Seven neutrons in the 0i13/2 shell with pairing and a hexadecapole force: bounds on the lowest I = 25/2 level

Seven neutrons occupy one j = 13/2 orbit, a finite basis of 14 states, as in the simplest model of ¹⁸⁹Pb on a ¹⁸²Pb core. In MeV,
H = −1.5 n₀ − 0.44 n₂ + 0.28 n₄ + 0.38 n₆ − 0.19 n₈ − 0.3 n₁₀ + 0.49 n₁₂,
where n_J counts the pairs of angular momentum J = 0, 2, …, 12. The pair energies are those of a hexadecapole–hexadecapole attraction, rounded, with a further 0.5 MeV of attraction for J = 0. Bound E, the lowest of the eleven levels with total spin I = 25/2.

Bounds are rounded outwards (lower ones down, upper ones up), and the certificate's collected terms down. Gaps and percentages come from the printed numbers.

⟨H⟩ depends only on the mean n_J ≥ 0, so minimizing it under any conditions that every state obeys bounds E from below. There are 7·6/2 = 21 pairs, so E ≥ 21·(−1.5) = −31.5. Written as a sum over pairs, I² fixes X = 6 n₂ + 20 n₄ + 42 n₆ + 72 n₈ + 110 n₁₀ + 156 n₁₂ at I(I + 1) + 7·5·j(j + 1) = 675/4 + 6825/4 = 1875. These sum rules give −11.05, at n₀ = 87/22 and n₁₀ = 375/22.

The square of the rank-k multipole operator (k = 2, …, 13) can't be negative. Recoupled into pairs, it is G_k = 7 + 2 Σ R_k(J) n_J ≥ 0, with R_k(J) = −14{13/2 13/2 J; 13/2 13/2 k} (a 6j symbol). With v particles unpaired (the seniority), the quasi-spin Casimir gives n₀ = (7 − v)(9 − v)/28. The levels divide into 1 with v = 3, 5 with v = 5 and 5 with v = 7, so n₀ ≤ 6/7.

Of these 13 inequalities the minimum violates seven. Each step imposes the violated one that raises the bound most. Only the closest runners-up are named, and bounds come from the unrounded minima.
1. G₇ = 7 − (1385670 n₀ − 330429 n₂ − 177745 n₄ + 409149 n₆ − 465201 n₈ + 488675 n₁₀ + 155727 n₁₂)/692835 is −12.9 there. Imposing G₇ ≥ 0 gives E ≥ −7.33, at n₀ ≈ 1.505, n₈ ≈ 7.090 and n₁₀ ≈ 12.405. In its place, n₀ ≤ 6/7 would give −7.79, G₃ (which was −8.4) would give −8.39 and G₉ (which was −7.6) would give −8.45.
2. G₂ = 7 + (260 n₀ + 213 n₂ + 115 n₄ − 6 n₆ − 106 n₈ − 125 n₁₀ + 13 n₁₂)/130 is −7.70 there. Imposing G₂ ≥ 0 gives E ≥ −6.30, at n₀ ≈ 2.88, n₈ ≈ 7.20, n₁₀ ≈ 7.52 and n₁₂ ≈ 3.39. In its place, G₉ (which was −5.2) would give −6.69 and n₀ ≤ 6/7 would give −6.93.
3. Imposing n₀ ≤ 6/7 gives E ≥ −5.76, at n₀ = 6/7, n₂ ≈ 3.07, n₈ ≈ 3.12, n₁₀ ≈ 11.86 and n₁₂ ≈ 2.10. In its place, G₉ (which was −6.2) would give −5.88.
4. G₃ = 7 − (48620 n₀ + 31603 n₂ + 2105 n₄ − 19994 n₆ − 16654 n₈ + 10725 n₁₀ + 17303 n₁₂)/24310 is −3.29 there. Imposing G₃ ≥ 0 gives E ≥ −4.60, at n₀ = 6/7, n₂ ≈ 2.51, n₈ ≈ 5.85, n₁₀ ≈ 8.69 and n₁₂ ≈ 3.09. In its place, G₈ (which was −1.6) would give −5.18.
Now all 13 hold, and G₇ is no longer tight. For a certificate, subtract the conditions with rounded multipliers, collect terms, and give all 21 pairs the lowest coefficient:
H ≥ H − 0.433 G₂ − 0.913 (6/7 − n₀) − 0.354 G₃ − 0.00926 (X − 1875)
≥ 11.0709 − 0.7450 n₀ − 0.7449 n₂ − 0.2576 n₄ − 0.2801 n₆ − 0.7462 n₈ − 0.7461 n₁₀ − 0.7459 n₁₂
≥ 11.0709 − 21·0.7462 ≥ −4.60.
Leaving out one group at a time, the linear program falls to −6.69 without the even-rank G_k, to −5.18 without the odd-rank G_k and to −4.79 without seniority.

Trial states in this sector bound E from above. The one of seniority 3, with n_J ≈ 0.86, 1.01, 1.55, 3.38, 3.47, 4.95, 5.78, gives E ≤ 0.68. One of greatest G₂, with n_J ≈ 0.09, 2.24, 2.06, 3.20, 2.74, 3.80, 6.86, gives E ≤ 2.38. The best I = 25/2 vector in 53 determinants (7 ms), with n_J ≈ 0.29, 1.47, 1.53, 2.20, 4.42, 6.64, 4.45, gives E ≤ −0.45. The best vector's excess of 4.15 MeV over −4.60 comes from the certificate's terms (multiplier times value in the unrounded state), led by 0.354·3.12 for G₃ (26.6%), 0.4661·2.20 for n₆ (24.7%), 0.4886·1.53 for n₄ (18.0%), 0.433·1.69 for G₂ (17.6%) and 0.913·0.571 for (6/7 − n₀) (12.6%).

For O of the form a†a†a† (T1) or a†a†a (T2), the three-body terms of O†O + OO† ≥ 0 cancel, which leaves 34 matrix conditions on the n_J, of size ≤ 7. Step 4 violates 22, above all T2 at rank 9/2. That one implies 45 n₀ + 5 n₂ + 58 n₄ + 121 n₆ − 22 n₈ − 21 n₁₀ − 5 n₁₂ ≥ 0, where step 4 has −276, and this cut alone gives −3.46. With all 34, a minimum (uncertified) has n_J ≈ 0.86, 1.67, 0.70, 1.74, 4.85, 6.89, 4.30.
conditions | E ≥ | gap | time
sum rules | −11.05 | 544% | <1 ms
linear program | −4.60 | 213% | <1 ms
+ T1 | −2.37 | 98% | 20 ms
+ T2 | −2.05 | 82% | 40 ms
Gaps to the upper bound are shares of the 1.95 MeV of binding below 1.50, the mean energy of all states. So −2.05 ≤ E ≤ −0.45 MeV, with the lower bound from the T2 row, whose own certificate isn't printed.

Nearby spins have these numbers of levels, two lower bounds and upper bound.
I | levels | linear program | + T1, T2 | E ≤
17/2 | 13 | −5.41 | −2.72 | −0.57
19/2 | 12 | −5.24 | −2.60 | −1.32
21/2 | 12 | −5.04 | −2.45 | −1.09
23/2 | 10 | −4.83 | −2.26 | 0.28
25/2 | 11 | −4.60 | −2.05 | −0.45
27/2 | 8 | −4.35 | −1.81 | 0.13
29/2 | 8 | −4.08 | −1.55 | 0.24
31/2 | 6 | −3.21 | −0.69 | 0.67
A further trial vector, of unrestricted spin, puts the ground state at or below −2.43. Run on all 24 possible spins, listed or not, the linear program leaves I ≤ 35/2 for it, the least bound among the rest being −2.30 at I = 37/2. Adding T1 and T2 leaves 3/2 ≤ I ≤ 21/2, the least bound among the rest being −2.30 at I = 37/2, where only the linear program was run.